A one-dimensional cluster A₃BC with contact forces

The real line holds three bosons A of mass 4, one particle B of mass 1 and one particle C of mass 2. H = Σpᵢ²/2mᵢ + Σgᵢⱼδ(xᵢ − xⱼ) over ten pairs (ħ = 1), where g(AA) = −1, g(AB) = −1, g(AC) = 0 and g(BC) = −4. Is A₃BC stable, and where is the bottom E of its spectrum?

Decimal bounds, including those on the margin of stability, are rounded outwards (lower ones down, upper ones up). Percentages come from the printed bounds.

A pair of reduced mass μ has the cusp exp(−κ|x|), with κ = −μg: κ(AA) = 1 × 2 = 2, κ(AB) = 1 × 4/5 = 4/5, κ(AC) = 0 × 4/3 = 0 and κ(BC) = 4 × 2/3 = 8/3. So A₂ is bound at −½ × 2 × 1 = −1, AB is bound at −½ × 4/5 × 1 = −2/5 and BC is bound at −½ × 8/3 × 4 = −16/3.

Hall–Post: the internal kinetic energy is the sum of the pairs' relative ones with weights (mᵢ + mⱼ)/15, and each weight divides that pair's energy. That gives E ≥ −3 × 1/(8/15) − 3 × (2/5)/(1/3) − (16/3)/(1/5) = −4307/120 ≥ −35.8917.

Barta: E is at least the least Hψ/ψ of any positive ψ. The product ψ of the ten cusps cancels every δ, and decays in each gap at the rate a = Σκ of the pairs spanning it. With vᵢ = −∂ᵢ ln ψ/mᵢ, the ten orderings up to reflection have
ordering | a | v | Hψ/ψ = −Σ½mv² | probability
AAABC | 24/5, 28/5, 12/5, 8/3 | −6/5, −1/5, 4/5, −4/15, 4/3 | −454/75 | 1/3
AAACB | 24/5, 28/5, 12/5, 76/15 | −6/5, −1/5, 4/5, −4/3, 76/15 | −1414/75 | 10/57
AABAC | 24/5, 28/5, 112/15, 8/3 | −6/5, −1/5, −28/15, 6/5, 4/3 | −234/25 | 3/28
AABCA | 24/5, 28/5, 112/15, 24/5 | −6/5, −1/5, −28/15, 4/3, 6/5 | −234/25 | 5/84
AACAB | 24/5, 28/5, 124/15, 76/15 | −6/5, −1/5, −4/3, 4/5, 76/15 | −1414/75 | 30/589
AACBA | 24/5, 28/5, 124/15, 24/5 | −6/5, −1/5, −4/3, 52/15, 6/5 | −1022/75 | 5/93
ABAAC | 24/5, 124/15, 112/15, 8/3 | −6/5, −52/15, 1/5, 6/5, 4/3 | −1022/75 | 9/124
ABACA | 24/5, 124/15, 112/15, 24/5 | −6/5, −52/15, 1/5, 4/3, 6/5 | −1022/75 | 5/124
ACAAB | 24/5, 112/15, 124/15, 76/15 | −6/5, −4/3, −1/5, 4/5, 76/15 | −1414/75 | 45/1178
BAAAC | 76/15, 124/15, 112/15, 8/3 | −76/15, −4/5, 1/5, 6/5, 4/3 | −1414/75 | 81/1178
The least value, in AAACB, AACAB, ACAAB and BAAAC, proves E ≥ −1414/75 ≥ −18.8534. The probabilities go as 1/Πa, and averaging gives E ≤ −182/15 ≤ −12.1333.

The v need not be a gradient. Squaring ∂ᵢ + mᵢvᵢ proves E ≥ −max Σ½mv² whenever the separation speeds of two neighbours, before and after their exchange, add up to at least −2g: 2 for AA, 2 for AB, 0 for AC and 8 for BC. The optimum rounds to this, with v reversed and negated in mirror images.
ordering | v | Σ½mv²
AAABC | −1.46, −0.46, 0.54, −0.26, 2.86 | 13.483
AAACB | −1.22, −0.22, 0.78, −0.73, 4.15 | 13.43455
AABAC | −1.5, −0.5, −1.4, 1.4, 1.87 | 13.3969
AABCA | −1.44, −0.44, −1.75, 1.87, 1.4 | 13.48255
AACAB | −1.14, −0.14, −0.88, 0.63, 4.31 | 13.49465
AACBA | −1.24, −0.24, −1.32, 3.06, 1.38 | 13.4234
ABAAC | −1.52, −2.67, 0.23, 1.23, 1.48 | 13.50725
ABACA | −1.44, −2.99, 0.32, 1.4, 1.15 | 13.42705
ACAAB | −1.01, −1.01, −0.27, 0.73, 4.28 | 13.4311
BAAAC | −4.01, −0.86, 0.14, 1.14, 1.14 | 13.45725
In AAACB, for instance, AA has 2 × 1 = 2, AC has −1.51 + 1.51 = 0 with AACAB and CB has 4.88 + 3.12 = 8 with AAABC. Hence E ≥ −13.50725.

For an upper bound, let the rate in a gap depend freely on the two groups that it separates: a = 5.2 for A–A₂BC, 4.4 for B–A₃C, 4 for C–A₃B, 6.4 for A₂–ABC, 8.2 for AB–A₂C, 8.1 for AC–A₂B and 3.6 for BC–A₃.
ordering | probability | v | Σ½mv² | contacts Σga
AAABC | 0.2096 | −1.3, −0.3, 0.7, −0.4, 2 | 8.620 | −5.2 − 6.4 − 3.6 − 16 = −31.2
AAACB | 0.1905 | −1.3, −0.3, 0.7, −0.4, 4.4 | 14.38 | −5.2 − 6.4 − 17.6 = −29.2
AABAC | 0.0932 | −1.3, −0.3, −1.7, 1.025, 2 | 11.11 | −5.2 − 6.4 − 8.1 = −19.7
AABCA | 0.0717 | −1.3, −0.3, −1.7, 1.45, 1.3 | 10.49 | −5.2 − 6.4 − 32.4 = −44
AACAB | 0.0836 | −1.3, −0.3, −0.9, 0.95, 4.4 | 15.86 | −5.2 − 4.4 = −9.6
AACBA | 0.0708 | −1.3, −0.3, −0.9, 3, 1.3 | 12.25 | −5.2 − 32.8 − 5.2 = −43.2
ABAAC | 0.0727 | −1.3, −3, 0.025, 1.025, 2 | 13.98 | −5.2 − 8.2 − 8.1 = −21.5
ABACA | 0.0559 | −1.3, −3, 0.025, 1.45, 1.3 | 13.36 | −5.2 − 8.2 = −13.4
ACAAB | 0.0661 | −1.3, −1.45, −0.025, 0.95, 4.4 | 16.97 | −8.2 − 4.4 = −12.6
BAAAC | 0.0859 | −4.4, −0.95, 0.025, 1.025, 2 | 17.59 | −4.4 − 8.2 − 8.1 = −20.7
The unrounded entries give E ≤ −12.9527, and sums of 3, 8 and 24 such functions, with identical particles told apart and then symmetrized, give −13.0128, −13.0885 and −13.1093 (2.6 s).

Against E ≤ −13.1093, relative gaps are 174% for Hall–Post, 44% for Barta and 2.6% for the unrounded v, whose bound is −13.4540 (20 ms). Uncertified, the optimum's multipliers (and the trial state) give probability 0.155 (0.191) to AAABC, 0.214 (0.189) to AAACB and 0.125 (0.104) to BAAAC, the trial state's three likeliest orderings, while ⟨δ⟩ is 2.97 (2.98) for AA, 2.13 (1.96) for AB, 1.51 (1.71) for AC and 2.90 (2.85) for BC.

The same bound on the fragments gives thresholds of −28/3 for BC + A₃, at least −8.4984 for A + A₂BC, at least −7.0925 for A₂ + ABC, at least −6.8133 for C + A₃B, at least −4.0001 for B + A₃C, at least −2.3385 for AC + A₂B and at least −1.4001 for AB + A₂C. So A₃BC is stable, by at least 3.7759 and at most 4.1207, against BC + A₃.